A one-dimensional cluster A₂B₂C with contact forces

The real line holds two bosons A of mass 3, two bosons B of mass 1 and a fixed centre C. H = Σpᵢ²/2mᵢ + Σgᵢⱼδ(xᵢ − xⱼ) over ten pairs (ħ = 1), where g(AA) = 2, g(AB) = −4, g(AC) = −1, g(BB) = 0 and g(BC) = −1. Is A₂B₂C stable, and where is the bottom E of its spectrum?

Decimal bounds, including those on the margin of stability, are rounded outwards (lower ones down, upper ones up). Percentages come from the printed bounds.

A pair of reduced mass μ has the cusp exp(−κ|x|), with κ = −μg: κ(AA) = −2 × 3/2 = −3, κ(AB) = 4 × 3/4 = 3, κ(AC) = 1 × 3 = 3, κ(BB) = 0 × 1/2 = 0 and κ(BC) = 1 × 1 = 1. So AB is bound at −½ × 3 × 4 = −6, AC is bound at −½ × 3 × 1 = −3/2 and BC is bound at −½ × 1 × 1 = −1/2.

Share each particle's kinetic energy equally among its attractive pairs (three for A, three for B), which then have reduced masses μ(AB) = 9/4, μ(AC) = 9 and μ(BC) = 3. Dropping the AA repulsion leaves E ≥ −Σμg²/2 = −84.

Barta: E is at least the least Hψ/ψ of any positive ψ. The product ψ of the ten cusps cancels every δ, and decays in each gap at the rate a = Σκ of the pairs spanning it. With vᵢ = −∂ᵢ ln ψ/mᵢ, the 16 orderings up to reflection have
ordering | a | v | Hψ/ψ = −Σ½mv² | probability, rounded to sum to 1
AABBC | 6, 18, 13, 8 | −2, −4, 5, 5, 0 | −55 | 0.0214
AABCB | 6, 18, 13, 7 | −2, −4, 5, 0, 7 | −67 | 0.0245
AACBB | 6, 18, 14, 7 | −2, −4, 0, 7, 7 | −79 | 0.0227
ABABC | 6, 7, 13, 8 | −2, −1, −2, 5, 0 | −25 | 0.0551
ABACB | 6, 7, 13, 7 | −2, −1, −2, 0, 7 | −37 | 0.0629
ABBAC | 6, 7, 8, 8 | −2, −1, −1, 0, 0 | −7 | 0.0895
ABBCA | 6, 7, 8, 6 | −2, −1, −1, 0, 2 | −13 | 0.1193
ABCAB | 6, 7, 7, 7 | −2, −1, 0, 0, 7 | −31 | 0.1169
ABCBA | 6, 7, 7, 6 | −2, −1, 0, 1, 2 | −13 | 0.0682
ACABB | 6, 8, 14, 7 | −2, 0, −2, 7, 7 | −61 | 0.0511
ACBAB | 6, 8, 7, 7 | −2, 0, 1, 0, 7 | −31 | 0.1022
BAABC | 7, 7, 13, 8 | −7, 0, −2, 5, 0 | −43 | 0.0472
BAACB | 7, 7, 13, 7 | −7, 0, −2, 0, 7 | −55 | 0.0539
BABAC | 7, 7, 8, 8 | −7, 0, −1, 0, 0 | −25 | 0.0767
BACAB | 7, 7, 7, 7 | −7, 0, 0, 0, 7 | −49 | 0.0501
BBAAC | 7, 14, 8, 8 | −7, −7, 2, 0, 0 | −55 | 0.0383
The least value, in AACBB, proves E ≥ −79. The probabilities go as 1/Πa, halved for ABCBA and BACAB with no separate mirror image, and averaging with their unrounded values gives E ≤ −32.7672.

The v need not be a gradient. Squaring ∂ᵢ + mᵢvᵢ proves E ≥ −max Σ½mv² whenever the separation speeds of two neighbours, before and after their exchange, add up to at least −2g: −4 for AA, 8 for AB, 2 for AC, 0 for BB and 2 for BC. The centre C keeps v = 0. The optimum rounds to this, with v reversed and negated in mirror images.
ordering | v | Σ½mv²
AABBC | −2.09, −4.09, 2.72, 2.72, 0 | 39.0427
AABCB | −1.63, −3.63, 2.94, 0, 4.72 | 39.2117
AACBB | −0.98, −2.98, 0, 4.94, 4.94 | 39.1648
ABABC | −4.23, −2.52, −1.33, 3.65, 0 | 39.32915
ABACB | −3.59, −2.31, −0.88, 0, 5.65 | 39.12305
ABBAC | −4.7, −2.26, −2.26, 0.76, 0 | 39.109
ABBCA | −4.19, −1.19, −1.19, 0, 2.76 | 39.17665
ABCAB | −3.29, −1.26, 0, 1.12, 6.35 | 39.0728
ABCBA | −3.58, −0.81, 0, 0.81, 3.58 | 39.1053
ACABB | −1.58, 0, −0.98, 5.83, 5.83 | 39.1741
ACBAB | −2.48, 0, 0.74, 1.93, 6.93 | 39.0992
BAABC | −6.85, −0.56, −2.56, 3.25, 0 | 39.0433
BAACB | −6.45, 0.27, −1.73, 0, 5.25 | 39.1812
BABAC | −7.76, −2.2, −1.71, 0.48, 0 | 39.17645
BACAB | −6.24, −0.27, 0, 0.27, 6.24 | 39.1563
BBAAC | −5.93, −5.93, 1.58, −0.42, 0 | 39.1741
In BAACB, for instance, BA has 6.72 + 1.28 = 8 with ABACB, AA has 2 × (−2) = −4, AC has 1.73 + 0.27 = 2 with BACAB and CB has 5.25 − 3.25 = 2 with BAABC. Hence E ≥ −39.32915.

For an upper bound, let the rate in a gap depend freely on the two groups that it separates: a = 8.4 for A–AB₂C, 6.3 for B–A₂BC, 10.9 for C–A₂B₂, 18 for A₂–B₂C, 9.6 for AB–ABC, 10.9 for AC–AB₂, 12.5 for B₂–A₂C and 14.5 for BC–A₂B.
ordering | probability | v | Σ½mv² | contacts Σga
AABBC | 0.0218 | −2.8, −3.2, 3.5, 3.6, 0 | 39.73 | 16.8 − 72 − 10.9 = −66.1
AABCB | 0.0377 | −2.8, −3.2, 3.5, 0, 6.3 | 53.09 | 16.8 − 72 − 14.5 − 6.3 = −76
AACBB | 0.0437 | −2.8, −3.2, 0, 6.2, 6.3 | 66.19 | 16.8 − 18 − 12.5 = −13.7
ABABC | 0.0408 | −2.8, −1.2, −49/30, 3.6, 0 | 22.96 | −33.6 − 38.4 − 58 − 10.9 = −140.9
ABACB | 0.0706 | −2.8, −1.2, −49/30, 0, 6.3 | 36.33 | −33.6 − 38.4 − 14.5 − 6.3 = −92.8
ABBAC | 0.0543 | −2.8, −1.2, −1.3, 0, 0 | 13.33 | −33.6 − 43.6 − 10.9 = −88.1
ABBCA | 0.0705 | −2.8, −1.2, −1.3, 0, 2.8 | 25.09 | −33.6 − 10.9 − 8.4 = −52.9
ABCAB | 0.1067 | −2.8, −1.2, 0, 1.1, 6.3 | 34.14 | −33.6 − 9.6 − 9.6 − 25.2 = −78
ABCBA | 0.0400 | −2.8, −1.2, 0, 1.2, 2.8 | 24.96 | −33.6 − 9.6 − 9.6 − 33.6 = −86.4
ACABB | 0.0722 | −2.8, 0, −8/15, 6.2, 6.3 | 51.25 | −8.4 − 10.9 − 50 = −69.3
ACBAB | 0.0940 | −2.8, 0, 1.3, 1.1, 6.3 | 34.27 | −8.4 − 10.9 − 38.4 − 25.2 = −82.9
BAABC | 0.0544 | −6.3, −1.1, −49/30, 3.6, 0 | 32.14 | −25.2 + 19.2 − 58 − 10.9 = −74.9
BAACB | 0.0942 | −6.3, −1.1, −49/30, 0, 6.3 | 45.51 | −25.2 + 19.2 − 14.5 − 6.3 = −26.8
BABAC | 0.0724 | −6.3, −1.1, −1.3, 0, 0 | 22.51 | −25.2 − 38.4 − 43.6 − 10.9 = −118.1
BACAB | 0.0711 | −6.3, −1.1, 0, 1.1, 6.3 | 43.32 | −25.2 − 9.6 − 9.6 − 25.2 = −69.6
BBAAC | 0.0556 | −6.3, −6.2, 8/15, 0, 0 | 39.49 | −50 + 21.8 − 10.9 = −39.1
The unrounded entries give E ≤ −36.3149, and sums of 3, 8 and 24 such functions, with identical particles told apart and then symmetrized, give −36.6759, −37.0385 and −37.2584 (3.7 s).

Against E ≤ −37.2584, relative gaps are 125% for shared kinetic energy, 112% for Barta and 5.1% for the unrounded v, whose bound is −39.1449 (30 ms). Dropping the AA repulsion lowers that to −45.016. Uncertified, the optimum's multipliers (and the trial state) give probability 0.110 (0.113) to ABCAB, 0.091 (0.098) to ACBAB and 0.114 (0.092) to BAACB, the trial state's three likeliest orderings, while ⟨δ⟩ is 2.05 (2.66) for AA, 4.06 (3.89) for AB, 4.73 (5.01) for AC, 2.70 (2.63) for BB and 3.95 (3.68) for BC.

The same bound on the fragments gives thresholds of at least −27.4588 for C + A₂B₂, at least −19.1732 for B + A₂BC, at least −19.0600 for A + AB₂C, at least −16.0556 for AB + ABC, at least −13.6936 for AC + AB₂, at least −13.5997 for BC + A₂B, at least −2.0589 for B₂ + A₂C and −1 for A₂ + B₂C. So A₂B₂C is stable, by at least 9.7996, or about 26% of |E|.